Necessary and sufficient conditions for the well (e^(−r) − e^(−2r))/r to bind

In the continuum in three dimensions, H = −∇² − g v(r) (ħ = 1, mass ½), with v(r) = (e^(−r) − e^(−2r))/r. For angular momenta ℓ = 0, 1, 2, 3, 5, 7 and 12, bound the coupling at which the first bound state appears.

Bounds and their coefficients are rounded outwards (lower bounds down, sufficient couplings up). The table of lower bounds and the errors come from the printed numbers.

With t = ln r and λ = ℓ + ½, a sector binds exactly when some w(t), which stands for √r times the radial function, has ∫(w′² + λ²w²) dt < g∫q w² dt, where q = r²v. Hölder's inequality and the sharp Sobolev inequality on the line then require g^p I(p) ≥ C(2λ)^(2p−1), with I(p) = ∫q^p dt and C = p^p Γ(p)²/((p − 1)^(p−1) Γ(2p)) (Glaser–Martin–Grosse–Thirring). p = 1 is Bargmann's condition.

I(1) = ∫ e^(−r) − e^(−2r) dr = 1/2 = 0.5, so g ≥ 4λ
I(5/4) = ∫ r^(1/4) (e^(−r) − e^(−2r))^(5/4) dr ≈ 0.316998, so g ≥ 6.4642λ^(6/5)
I(3/2) = ∫ √r (e^(−r) − e^(−2r))^(3/2) dr ≈ 0.205639, so g ≥ 7.3301λ^(4/3)
I(2) = ∫ r(e^(−r) − e^(−2r))² dr = 13/144 ≈ 0.0902778, so g ≥ 7.6861λ^(3/2)
I(3) = ∫ r²(e^(−r) − e^(−2r))³ dr = 2059/108000 ≈ 0.0190648, so g ≥ 7.2282λ^(5/3)
I(4) = ∫ r³(e^(−r) − e^(−2r))⁴ dr = 118501307/27659520000 ≈ 0.00428429, so g ≥ 6.7068λ^(7/4)
I(6) = ∫ r⁵(e^(−r) − e^(−2r))⁶ dr ≈ 0.000236316, so g ≥ 6.0004λ^(11/6)
p → ∞ is Hardy's bound. q peaks at r ≈ 1.45, where dq/dr = (1 − r)e^(−r) + (2r − 1)e^(−2r) vanishes, and q ≤ 0.26035 gives g ≥ 3.8409λ².

The resulting lower bounds on g are:
ℓ | p = 1 | 5/4 | 3/2 | 2 | 3 | 4 | 6 | ∞
0 | 2.00 | 2.81 | 2.908 | 2.71 | 2.27 | 1.99 | 1.68 | 0.960
1 | 6.00 | 10.5 | 12.5 | 14.12 | 14.20 | 13.63 | 12.6 | 8.64
2 | 10.0 | 19.4 | 24.8 | 30.3 | 33.28 | 33.33 | 32.1 | 24.0
3 | 14.0 | 29.0 | 38.9 | 50.3 | 58.3 | 60.06 | 59.65 | 47.0
5 | 22.0 | 49.9 | 71.1 | 99.1 | 123 | 132.4 | 136.61 | 116
7 | 30.0 | 72.5 | 107 | 157 | 207 | 227 | 241.2 | 216
12 | 50.0 | 133 | 212 | 339 | 486 | 557 | 615 | 600

As v never rises, the s wave also needs √g ∫√v dr ≥ π/2 (Calogero–Cohn), and ∫√v dr ≈ 1.43850 gives g ≥ 1.19. Martin's s-wave condition is g² ∫v dr ∫r²v dr ≥ 1. Here ∫v dr ≈ 0.693147 and ∫r²v dr = 3/4 = 0.75, so g ≥ 1.38.

Any trial w gives a sufficient coupling, the left side's integral over the right's. Calogero's has a kink at r = R, and the Sobolev optimizers are smooth.
ℓ = 0: √min(r/R, R/r) with R = 1.3 gives 1/0.29385, or 3.41. √sech(ln(r/1.2)) gives (3π/8)/0.402478, or 2.9272.
ℓ = 1: min(r/R, R/r)^(3/2) with R = 1.4 gives 3/0.14990, or 20.1. sech²(3 ln(r/1.3)/4) gives (24/5)/0.329982, or 14.55.
ℓ = 2: min(r/R, R/r)^(5/2) with R = 1.4 gives 5/0.097728, or 51.2. sech³(5 ln(r/1.3)/6) gives (64/7)/0.271695, or 33.66.
ℓ = 3: min(r/R, R/r)^(7/2) with R = 1.4 gives 7/0.071832, or 97.5. sech³(7 ln(r/1.4)/6) gives (64/5)/0.211949, or 60.40.
ℓ = 5: min(r/R, R/r)^(11/2) with R = 1.4 gives 11/0.046617, or 236. sech⁵(11 ln(r/1.4)/10) gives (512/21)/0.178076, or 136.92.
ℓ = 7: min(r/R, R/r)^(15/2) with R = 1.4 gives 15/0.034410, or 436. sech⁸(15 ln(r/1.4)/16) gives (98304/2431)/0.165649, or 244.117.
ℓ = 12: min(r/R, R/r)^(25/2) with R = 1.4 gives 25/0.020749, or 1205. sech⁸(25 ln(r/1.4)/16) gives (163840/2431)/0.103455, or 651.5.

A validated node count gives the true thresholds, and relative errors are measured from the middle of its interval. The table has them for the better upper bound and for the best finite p above. Its last columns share out the latter's loss, unless that is negligible, between the two inequalities, in the true state (uncertified).
ℓ | between | upper bound's error | p | its error | Hölder's share | Sobolev's
0 | 2.92327 and 2.92328 | 0.13% | 3/2 | 0.52% | 85% | 15%
1 | 14.405 and 14.406 | 1.0% | 3 | 1.4% | 62% | 38%
2 | 33.504 and 33.505 | 0.46% | 4 | 0.52% | 61% | 39%
3 | 60.262 and 60.263 | 0.23% | 4 | 0.34% | 62% | 38%
5 | 136.800 and 136.801 | 0.087% | 6 | 0.14% | 61% | 39%
7 | 244.0531 and 244.0532 | 0.026% | 6 | 1.2% | 53% | 47%
12 | 646.60 and 646.61 | 0.76% | 6 | 4.9% | 52% | 48%